He⁺ in a hard sphere with an electric field and a magnetic field

In atomic units and without spin, H = ½(p + A)² − 2/r + z, with A = 2(−y, x, 0), in the continuum ball r < 2, with ψ = 0 at its wall. Enclose E, the lowest level with L_z = −2. Levels are counted within that sector.

Bounds are rounded outwards (lower ones and floors down, upper ones up). Gaps come from the printed numbers.

Split off U = z + 2(x² + y²), which is at least −2 in the ball. The rest, including 2L_z, separates, and local energies bound its first levels:
level | orbital | at least | with U = −2
1 | 3d | −1.515 | −3.515
2 | 4f | 0.572 | −1.428
3 | 5g | 2.919 | 0.919
4 | 4d | 4.273 | 2.273
5 | 6h | 5.547 | 3.547

Try f = r²(2 − r)Y(2, −2), where Y(ℓ, m) are normalized spherical harmonics with Condon–Shortley signs.
  zY(2, −2) = r[(√7/7)Y(3, −2)], and ⟨r⟩ = 7/5.
  (x² + y²)Y(2, −2) = r²[(6/7)Y(2, −2) − (2√3/21)Y(4, −2)], and ⟨r²⟩ = 112/55.
With ⟨½p²⟩ = 9/2 and ⟨1/r⟩ = 3/4, E ≤ 4.5 − 1.5 − 4 + 192/55 ≤ 2.491, and the variance is 17.03. Temple's bound E ≥ ⟨H⟩ − variance/(ρ − ⟨H⟩) needs a floor ρ under level 2 but above ⟨H⟩, and −1.428 is too low.

To raise it, replace U by sU − 2(1 − s), so that every level rises with s. A floor ρ for one level then stays valid at larger s. There, each negative root of (H − ρ)v = μ(H − ρ)²v in a basis gives a floor ρ + 1/μ for one of the levels below (Lehmann). With 105 polynomials, and each s chosen beforehand from their Ritz values:
s | floor used | new floors, from level 1 | seconds, given the matrices
0.25 | 3.547 for level 5 | −2.334, −0.317, 2.017, 3.414 | 0.007
0.55 | 3.414 for level 4 | −0.991, 0.972, 3.291 | 0.005
1 | 3.291 for level 3 | 0.872, 2.820 | 0.005
With ρ = 2.820 as the floor for level 2, the single function f gives about 2.4909 − 17.03/0.3291, so E ≥ −50. Two orthogonal functions, each normalized, do better:
function | row of H | row of H² | coefficient
r²(2 − r)Y(2, −2) | 2.49, 3.25 | 23.24, 65.53 | 10
r²(2 − r)(r − 7/5)Y(2, −2) | 3.25, 9.31 | 65.53, 224.62 | −3
That mixture has ⟨H⟩ ≈ 137.79/109 ≈ 1.26, ⟨H²⟩ ≈ 413.78/109 ≈ 3.80 and variance 2.21, so −0.2 ≤ E ≤ 1.3.

Lehmann's lower bound is Temple's for the best mixture. Here it and Ritz's upper bound use polynomials in r, x, y and z that vanish at the wall, and Δ ≈ 1.95 is the distance to level 2.
degree | functions | Lehmann from 2.820 | Ritz | gap/Δ | seconds, given the matrices
3 | 1 | −50 | 3 | 27 | 0.003
4 | 3 | −0.2 | 1.2 | 0.72 | 0.003
5 | 6 | 0.78 | 0.94 | 0.082 | 0.003
6 | 10 | 0.826 | 0.884 | 0.030 | 0.004
7 | 15 | 0.8695 | 0.8739 | 0.0023 | 0.004
9 | 28 | 0.872202 | 0.872284 | 4.2e-5 | 0.004
11 | 45 | 0.8722605 | 0.8722639 | 1.7e-6 | 0.004
13 | 66 | 0.872263746 | 0.872263771 | 1.3e-8 | 0.006
The first floor, −1.428, is below E itself.

The best function has ⟨z⟩ ≈ −0.277 (f has 0) and ⟨x² + y²⟩ ≈ 1.11 (f has 1.75), and its largest weights are 0.9066 on Y(2, −2), 0.0676 on Y(3, −2), 0.0236 on Y(4, −2), 0.0019 on Y(5, −2) and 3.0e-4 on Y(6, −2) (uncertified).

Scaling the applied fields:
factor | steps in s | level 2's floor before | after | lower | upper
0.1 | 1 | 3.972 | 4.196 | 2.11261 | 2.11262
0.3 | 1 | 2.772 | 3.592 | 1.52751 | 1.52752
0.7 | 2 | 0.372 | 2.927 | 0.93502 | 0.93503
1 | 3 | −1.428 | 2.820 | 0.87226 | 0.87227
1.3 | 4 | −3.228 | 2.941 | 0.99764 | 0.99765